Building Bazley's bound for ¹A₁, ³B₂ and ³A₁ in LiHe₂H⁶⁺ (60° rhombus, R = 1.25 bohr)

Two electrons move in the continuum around fixed nuclei: He(1), Li, He(2) and H go round a rhombus of side R, whose angle at He(1) is 60°, where R = 1.25. In atomic units Ĥ = h₁ + h₂ + 1/r₁₂, with h = −∇²/2 − 2/r_He(1) − 3/r_Li − 2/r_He(2) − 1/r_H. Energies omit the nuclear repulsion, 2·2/1.25 + 3/1.25 + 2·6/1.25 + 4/2.165 ≈ 17.048. The point group is C2v, with He(1) at (0, 1.08, −0.16), Li at (0, 0, 0.47), He(2) at (0, −1.08, −0.16) and H at (0, 0, −0.78). In each of the sectors ¹A₁ (totally symmetric), ³B₂ (transforming like y) and ³A₁, the levels are E₀ ≤ E₁ ≤ …, with each multiplet counted once. Which configurations carry the lower bound on E₀?

Bounds are rounded outwards (lower ones down, upper ones up). Gaps and percentages come from the printed numbers.

The states of h below −1.6 are counted by the eigenvalues above 1 of its Birman–Schwinger kernel. Expanding that in 2024 Sturmians, with a bound on the rest, shows that eigenvalue number 29 is at most 0.963, so there are only 28: 12×a₁ + 7×b₂ + 6×b₁ + 3×a₂. Gaussian orbitals |i⟩ approximate those, and 2×b₁ + 2×b₂ + 3×a₁ + a₂ more, marked °, allow for correlation. Bounds on their residuals prove h ≥ Σ eᵢ|i⟩⟨i| − 1.6(1 − P), where P projects on all 36. These are the main ones used below, with their radius about the centre of charge, their mean inverse distance from each kind of centre (which shows where they sit) and their e:

orbital | √⟨r²⟩ | ⟨1/r_He(1)⟩ | ⟨1/r_Li⟩ | ⟨1/r_H⟩ | e
1a₁ | 0.704 | 0.86 | 2.85 | 0.88 | −8.626
1b₂ | 1.17 | 1.37 | 0.91 | 0.82 | −6.026
2a₁ | 1.11 | 1.14 | 1.28 | 1.13 | −5.883
3a₁ | 1.31 | 1.01 | 0.84 | 1.22 | −4.483
4a₁ | 1.7 | 0.63 | 0.87 | 0.70 | −3.533
2b₂ | 1.6 | 0.76 | 0.85 | 0.67 | −3.417
5a₁ | 1.7 | 0.62 | 0.82 | 0.74 | −3.026
3b₂ | 2.2 | 0.62 | 0.59 | 0.53 | −2.806
6a₁ | 2.1 | 0.54 | 0.64 | 0.68 | −2.789
11a₁ | 3.2 | 0.39 | 0.47 | 0.44 | −1.787
7b₂ | 3.7 | 0.37 | 0.37 | 0.34 | −1.657
15a₁° | 1.9 | 0.98 | 2.42 | 0.68 | −0.507

Without repulsion a configuration has its bare energy, the sum of its e. A state with an electron outside P is only known to lie above −8.626 − 1.6 = −10.226, a ceiling on every bound from these orbitals. Bazley's projection restores part of the repulsion: by Cauchy–Schwarz, 1/r₁₂ is at least the operator that is (Q r₁₂ Q)⁻¹ on a set Q of configurations and 0 elsewhere, so that replacement lowers every level. A bound is set either by an eigenvalue of the matrix inside Q or by something left outside. Q starts from the lowest configuration. Each later step adds the lowest one outside if that holds the bound down, and otherwise the one that gains most at that step. The first few give a certificate: with their bare energies D on a diagonal and a rounded matrix M ≥ Q r₁₂ Q, completing squares in D + M⁻¹ − x leaves as many negative ones as there are eigenvalues below x. That is done with the exact M⁻¹ and shown rounded, without terms under 0.0005, and rounding M and x can leave it a little below the table's row for the same configurations. The conclusions use each table's last row, and not these short certificates.

¹A₁ has 15·16/2 (a₁⊗a₁) + 9·10/2 (b₂⊗b₂) + 8·9/2 (b₁⊗b₁) + 4·5/2 (a₂⊗a₂) = 211 configurations. From above, 256 correlated Gaussians give −15.6435, which leaves 1.6085 to recover from bare (1a₁)².

added to Q | its bare energy | bound set by | E₀ ≥ | recovered
(1a₁)² | −8.626 − 8.626 = −17.252 | Q's matrix | −15.959 | 80.4%
1a₁ 2a₁ | −8.626 − 5.883 = −14.509 | Q's matrix | −15.911 | 83.4%
1a₁ 4a₁ | −8.626 − 3.533 = −12.159 | Q's matrix | −15.895 | 84.4%
1a₁ 15a₁° | −8.626 − 0.507 = −9.133 | Q's matrix | −15.885 | 85.0%
1a₁ 3a₁ | −8.626 − 4.483 = −13.109 | Q's matrix | −15.877 | 85.5%
(2a₁)² | −5.883 − 5.883 = −11.766 | Q's matrix | −15.869 | 86.0%
1a₁ 5a₁ | −8.626 − 3.026 = −11.652 | Q's matrix | −15.862 | 86.4%
all 211 |  | Q's matrix | −15.756 | 93.0%

For the first three, with x = −15.897:

rows of M | rows of M⁻¹, to four decimals | diagonal of D + M⁻¹ − x
0.774  −0.231  −0.141 | 1.3887  0.2607  0.1036 | 0.0337
−0.231  1.183  0.119 | 0.2607  0.9007  −0.0443 | 2.2887
−0.141  0.119  1.590 | 0.1036  −0.0443  0.6414 | 4.3794

The quadratic form is about 4.379(v₃ + 0.024v₁ − 0.010v₂)² + 2.288(v₂ + 0.114v₁)² + 0.0013v₁². Outside Q nothing is below 1a₁ 3a₁ at −13.109, so E₀ ≥ −15.897, against the table's −15.895.

³B₂ has 15·9 (a₁⊗b₂) + 8·4 (b₁⊗a₂) = 167 configurations. From above, 256 correlated Gaussians give −13.8535, which leaves 0.7985 to recover from bare 1a₁ 1b₂.

added to Q | its bare energy | bound set by | E₀ ≥ | recovered
1a₁ 1b₂ | −8.626 − 6.026 = −14.652 | Q's matrix | −13.935 | 89.8%
1b₂ 3a₁ | −6.026 − 4.483 = −10.509 | Q's matrix | −13.925 | 91.0%
1a₁ 3b₂ | −8.626 − 2.806 = −11.432 | Q's matrix | −13.915 | 92.3%
1b₂ 2a₁ | −6.026 − 5.883 = −11.909 | Q's matrix | −13.910 | 92.9%
2a₁ 2b₂ | −5.883 − 3.417 = −9.300 | Q's matrix | −13.905 | 93.6%
1a₁ 2b₂ | −8.626 − 3.417 = −12.043 | Q's matrix | −13.901 | 94.1%
1a₁ 7b₂ | −8.626 − 1.657 = −10.283 | Q's matrix | −13.899 | 94.3%
all 167 |  | Q's matrix | −13.874 | 97.4%

For the first three, with x = −13.916:

rows of M | rows of M⁻¹, to four decimals | diagonal of D + M⁻¹ − x
1.395  −0.207  −0.225 | 0.7408  0.0809  0.0741 | 0.0048
−0.207  1.824  0.077 | 0.0809  0.5579  −0.0114 | 3.9649
−0.225  0.077  2.164 | 0.0741  −0.0114  0.4702 | 2.9542

The quadratic form is about 3.965(v₂ + 0.020v₁ − 0.003v₃)² + 2.954(v₃ + 0.025v₁)² + 0.0013v₁². Outside Q nothing is below 1a₁ 2b₂ at −12.043, so E₀ ≥ −13.916, against the table's −13.915.

³A₁ has 15·14/2 (a₁⊗a₁) + 9·8/2 (b₂⊗b₂) + 8·7/2 (b₁⊗b₁) + 4·3/2 (a₂⊗a₂) = 175 configurations. From above, 256 correlated Gaussians give −13.6905, which leaves 0.8185 to recover from bare 1a₁ 2a₁.

added to Q | its bare energy | bound set by | E₀ ≥ | recovered
1a₁ 2a₁ | −8.626 − 5.883 = −14.509 | Q's matrix | −13.772 | 90.0%
1a₁ 5a₁ | −8.626 − 3.026 = −11.652 | Q's matrix | −13.763 | 91.1%
2a₁ 4a₁ | −5.883 − 3.533 = −9.416 | Q's matrix | −13.757 | 91.9%
1a₁ 6a₁ | −8.626 − 2.789 = −11.415 | Q's matrix | −13.752 | 92.5%
1b₂ 2b₂ | −6.026 − 3.417 = −9.443 | Q's matrix | −13.749 | 92.9%
1a₁ 15a₁° | −8.626 − 0.507 = −9.133 | Q's matrix | −13.746 | 93.2%
1a₁ 11a₁ | −8.626 − 1.787 = −10.413 | Q's matrix | −13.744 | 93.5%
all 175 |  | Q's matrix | −13.712 | 97.4%

For the first three, with x = −13.759:

rows of M | rows of M⁻¹, to four decimals | diagonal of D + M⁻¹ − x
1.357  −0.188  −0.157 | 0.7542  0.0763  0.0580 | 0.0042
−0.188  1.815  0.056 | 0.0763  0.5592  −0.0098 | 2.6662
−0.157  0.056  1.968 | 0.0580  −0.0098  0.5130 | 4.8560

The quadratic form is about 4.856(v₃ + 0.012v₁ − 0.002v₂)² + 2.666(v₂ + 0.029v₁)² + 0.0013v₁². Outside Q nothing is below 1a₁ 3a₁ at −13.109, so E₀ ≥ −13.759, against the table's −13.757.

Taking out of the full Q every configuration with an orbital of one symmetry lowers the bounds by:

orbitals | ¹A₁ | ³B₂ | ³A₁
a₁ | 1.496 (to bare (1a₁)²) | 0.778 (to bare 1a₁ 1b₂) | 0.797 (to bare 1a₁ 2a₁)
b₂ | 0.022 | 0.778 (to bare 1a₁ 1b₂) | 0.009
b₁ | 0.020 | 0.003 | 0.002
a₂ | 0.001 | 0.003 | under 0.001

The full bounds took 44 s. In the vector that attains each (uncertified), the slack comes from the projected repulsion and from replacing h by e. Those two parts reach from the unrounded bound up to that vector's own true energy, and so need not add up to the gap to the Gaussians' upper bound. That gap is also given relative to the ionization energy (the ion's ground energy, from a separate trial function, less this level's upper bound: −8.624 + 15.643 = 7.019 for ¹A₁, −8.624 + 13.853 = 5.229 for ³B₂, −8.624 + 13.690 = 5.066 for ³A₁).

sector | leading weights | true − projected repulsion | ⟨h₁ + h₂⟩ − bare | gap
¹A₁ | (1a₁)² 0.973, 1a₁ 2a₁ 0.020, 1a₁ 4a₁ 0.0015 | 1.5267 − 1.4018 = 0.1249 | 0.0057 | 0.1125 (1.6%)
³B₂ | 1a₁ 1b₂ 0.995, 1a₁ 3b₂ 0.0010, 1b₂ 2a₁ 0.00095 | 0.7808 − 0.7637 = 0.0171 | 0.0050 | 0.0205 (0.39%)
³A₁ | 1a₁ 2a₁ 0.995, 1a₁ 5a₁ 0.0013, 1a₁ 6a₁ 0.00061 | 0.8015 − 0.7835 = 0.0180 | 0.0049 | 0.0215 (0.42%)